Ground-state phase diagram of the Ising model on the centred rectangular lattice

The infinite centred rectangular lattice consists of the integer points (x, y) with x + y even, with metric R² = x² + 2y². Each site has a spin σ = ±1, and H = Σ J σᵢσⱼ + Σ Y σᵢσⱼσₖσₗ, counting each pair once, with couplings labelled by symmetry class. Y acts on every image of the 4-site cluster (0,0), (2,0), (1,1), (0,2) (4 per site).

class | R² | example | pairs per site
1 | 3 | (0,0) to (1,1) | 2
2 | 4 | (0,0) to (2,0) | 1
3 | 8 | (0,0) to (0,2) | 1

Bound the ground-state energy per site, E₀, for all real J₁, J₂, J₃ and Y.

With spatial averages C = ⟨σᵢσⱼ⟩ and U = ⟨σᵢσⱼσₖσₗ⟩, the energy per site is E = 2J₁C₁ + J₂C₂ + J₃C₃ + 4YU. An inequality that holds in every state of a small cluster can be averaged over all the cluster's symmetry images. That makes it a linear constraint on these moments in any configuration, periodic or not. Below, a, b, c, … are the values on a cluster's sites, in order, and brackets give the classes of their pairs.

On the triangle a (0,0), b (1,1), c (0,2) [ab, bc in class 1; ac in 3], ⟨(a−b+c)²⟩ = 3 − 4C₁ + 2C₃ ≥ 1, as the sum is odd, so L₁ = 1 − 2C₁ + C₃ ≥ 0.
On the triangle a (0,0), b (2,0), c (1,1) [ac, bc in 1; ab in 2], (a+b−c)² ≥ 1 gives L₂ = 1 − 2C₁ + C₂ ≥ 0.
On the sites of L₁, (a+b+c)² ≥ 1 gives L₃ = 1 + 2C₁ + C₃ ≥ 0.
On the sites of L₂, (a+b+c)² ≥ 1 gives L₄ = 1 + 2C₁ + C₂ ≥ 0.
On a (0,0), b (2,0), c (1,1), d (0,2), add these lines, whose means follow the arrows:
  −cd → −C₁
  −ab → −C₂
  abcd → U
Over 2⁴ states the least sum is −1, so L₅ = 1 − C₁ − C₂ + U ≥ 0.
On the sites of L₅, add:
  −bc → −C₁
  −ad → −C₃
  abcd → U
Over 2⁴ states the least sum is −1, so L₆ = 1 − C₁ − C₃ + U ≥ 0.
On the sites of L₅, add:
  cd → C₁
  −ab → −C₂
  −abcd → −U
Over 2⁴ states the least sum is −1, so L₇ = 1 + C₁ − C₂ − U ≥ 0.
On the sites of L₅, add:
  bc → C₁
  −ad → −C₃
  −abcd → −U
Over 2⁴ states the least sum is −1, so L₈ = 1 + C₁ − C₃ − U ≥ 0.
On a (0,0), b (2,0), c (1,1), d (0,2), e (2,2), add:
  ad + be → 2C₃
  −(abcd + abce + acde + bcde) → −4U
Over 2⁵ states the least sum is −2, so L₉ = 1 + C₃ − 2U ≥ 0.
On the sites of L₉, add:
  ad + be → 2C₃
  abcd + abce + acde + bcde → 4U
Over 2⁵ states the least sum is −2, so L₁₀ = 1 + C₃ + 2U ≥ 0.
On the sites of L₉, add:
  ab + de → 2C₂
  −(abcd + abce + acde + bcde) → −4U
Over 2⁵ states the least sum is −2, so L₁₁ = 1 + C₂ − 2U ≥ 0.
On the sites of L₉, add:
  ab + de → 2C₂
  abcd + abce + acde + bcde → 4U
Over 2⁵ states the least sum is −2, so L₁₂ = 1 + C₂ + 2U ≥ 0.

These enclose a polytope with 7 vertices. As E is linear, its least value at a vertex bounds E₀ from below.

vertex | k with Lₖ = 0 | C₁ | C₂ | C₃ | U | E
I | 1, 2, 5, 6, 7, 8, 9, 11 | 1 | 1 | 1 | 1 | 2J₁ + J₂ + J₃ + 4Y
II | 1, 2, 3, 4, 9, 10, 11, 12 | 0 | −1 | −1 | 0 | −J₂ − J₃
III | 3, 4, 5, 6, 7, 8, 10, 12 | −1 | 1 | 1 | −1 | J₂ + J₃ − 2J₁ − 4Y
IV | 1, 2, 5, 6, 10, 12 | 1/2 | 0 | 0 | −1/2 | J₁ − 2Y
V | 1, 3, 5, 7, 9, 10 | 0 | 1 | −1 | 0 | J₂ − J₃
VI | 2, 4, 6, 8, 11, 12 | 0 | −1 | 1 | 0 | J₃ − J₂
VII | 3, 4, 7, 8, 9, 11 | −1/2 | 0 | 0 | 1/2 | 2Y − J₁

Periodic structures realize these:
I: σ = +1 everywhere.
II: σ = −1 only where x − y ≡ 0 mod 4 (2-site cell).
III: σ = −1 only where x ≡ 0 mod 2 (2-site cell).
IV: σ = −1 only where x − y ≡ 0, 2 mod 8 (4-site cell).
V: σ = −1 only where y ≡ 0, 1 mod 4 (4-site cell).
VI: σ = −1 only where x ≡ 0, 1 mod 4 (4-site cell).
VII: σ = −1 only where 3x − y ≡ 0, 2 mod 8 (4-site cell).

As all 7 are realized, the bound is always exact. A realized vertex is a ground state wherever no adjacent vertex (in brackets) is lower, for example:
V: J₁ + J₃ + 2Y ≥ 0 (I), J₂ ≤ 0 (II), J₃ ≥ J₁ + 2Y (III), J₁ + J₃ ≥ J₂ + 2Y (IV), J₃ + 2Y ≥ J₁ + J₂ (VII).
VI: J₁ + J₂ + 2Y ≥ 0 (I), J₃ ≤ 0 (II), J₂ ≥ J₁ + 2Y (III), J₁ + J₂ ≥ J₃ + 2Y (IV), J₂ + 2Y ≥ J₁ + J₃ (VII).
VII: 3J₁ + J₂ + J₃ + 2Y ≥ 0 (I), J₁ ≥ J₂ + J₃ + 2Y (II), J₂ + J₃ ≥ J₁ + 6Y (III), J₁ + J₂ ≥ J₃ + 2Y (V), J₁ + J₃ ≥ J₂ + 2Y (VI).

The last table starts from the box in which each moment has its own range, and admits the Lₖ by cluster size. It counts the region's vertices and those that a structure realizes. The searches whose results were kept took 0.7 s.

inequalities | vertices | realized | relative volume
none | 16 | 2 | 12.0
up to 3 sites | 10 | 2 | 4.00
up to 4 sites | 12 | 4 | 1.83
up to 5 sites | 7 | 7 | 1.00